The hyperfine ground state of a quantum dot with 87 nuclei

A spin 1/2, S₁, has H = Σ A S₁·I (model values, MHz) with 1 × ¹¹⁵In (I = 9/2, A = 24), 12 × ¹¹⁵In (I = 9/2, A = 20), 24 × ²⁷Al (I = 5/2, A = 12) and 50 × ²⁷Al (I = 5/2, A = 4). Bound the lowest energy E₀.

Bounds are rounded outwards (lower ones down, upper ones up), term by term in the sums for δ and for the coupled state. Errors come from the printed bounds.

E₀ is at least the sum of the minima of H's parts, and for spins a ≤ b a dot product lies between −a(b+1) and ab. Nucleus by nucleus, E₀ ≥ −24×(1/2)×(9/2 + 1) − 12×20×(1/2)×(9/2 + 1) − 24×12×(1/2)×(5/2 + 1) − 50×4×(1/2)×(5/2 + 1) = −1580.

Call the groups' total spins S₂ to S₅. A star of bonds has no sign problem, so by Perron–Frobenius the ground state has each at its largest size, K = 9/2 for S₂, 12×9/2 = 54 for S₃, 24×5/2 = 60 for S₄ and 50×5/2 = 125 for S₅. Lieb–Mattis gives its total spin, S = |9/2 + 54 + 60 + 125 − 1/2| = 243. The collinear state gives E₀ ≤ −(1/2)×(24×9/2 + 20×54 + 12×60 + 4×125) = −1204, and group by group E₀ ≥ −24×(1/2)×(9/2 + 1) − 20×(1/2)×(54 + 1) − 12×(1/2)×(60 + 1) − 4×(1/2)×(125 + 1) = −1234.

Slice the couplings into nested layers, each with one coupling to a sum of spins S(…):
  4 S₁·S₂ ≥ −4×(1/2)×(9/2 + 1) = −11
  8 S₁·S(2,3) ≥ −8×(1/2)×(117/2 + 1) = −238
  8 S₁·S(2,3,4) ≥ −8×(1/2)×(237/2 + 1) = −478
  4 S₁·S(2,3,4,5) ≥ −4×(1/2)×(487/2 + 1) = −489
So E₀ ≥ −1216.

For spin 1/2 and A > 0 the ground state has every group up and the central spin down, mixed with single flip-flops. Its energy is −ΣAK/2 − δ, where the secular equation reads δ = Σ A²K/(2ΣAK + 2δ − A). Here 2ΣAK = 4816 and A²K = 24²×9/2 = 2592, 20²×54 = 21600, 12²×60 = 8640, 4²×125 = 2000. The right side falls with δ, so upper and lower bounds alternate, starting from half the largest A:
  δ ≤ 12 gives δ ≥ 2592/4816 + 21600/4820 + 8640/4828 + 2000/4836 ≥ 0.538 + 4.481 + 1.789 + 0.413 = 7.221
  δ ≥ 7.221 gives δ ≤ 2592/4806.442 + 21600/4810.442 + 8640/4818.442 + 2000/4826.442 ≤ 0.54 + 4.491 + 1.794 + 0.415 = 7.24
So E₀ ≥ −(4816/4 + 7.24) = −1211.24, and E₀ ≤ −1211.221.

From above, couple spins of sizes a and b to c (a ⊗ b → c), step by step. In a coupled state Sᵢ acts as gᵢS(X) (projection theorem), with g = 1 at first. Joining X to Y adds the energy G times the product S(X)·S(Y), where G = Σ A gᵢgⱼ over the bonds between them:
  Align S(2,3,4) to 237/2: g = 3/79 for spin 9/2, 36/79 for spin 54 and 40/79 for spin 60.
  S₁ with S(2,3,4), 1/2 ⊗ 237/2 → 118: product (14042 − 0.75 − 14160.75)/2 = −59.75, G = 24×(3/79) + 20×(36/79) + 12×(40/79) = 1272/79, energy −76002/79; g scales by (0.75 − 59.75)/14042 = −1/238 and 239/238.
  S(1,2,3,4) with S₅, 118 ⊗ 125 → 243: product (59292 − 14042 − 15750)/2 = 14750, G = 4×(−1/238) = −2/119, energy < −247.89.
So E₀ ≤ −76002/79 − 247.89 < −1209.9, with S = 243.

Diagonalizing 5 states certifies −1211.2370 ≤ E₀ ≤ −1211.2369 MHz. Measured from the upper end, and relative to the 7.2369 that it gains below the collinear state, the errors are 5096% for nuclei, 315% for groups, 66% for layers, 0.043% for δ's lower bound on E₀ and 18% for the coupled state. At total Sᶻ = 243, ⟨Sᶻ⟩ ≈ −0.497 for S₁, 4.500 for S₂, 53.998 for S₃, 59.999 for S₄ and 125.000 for S₅.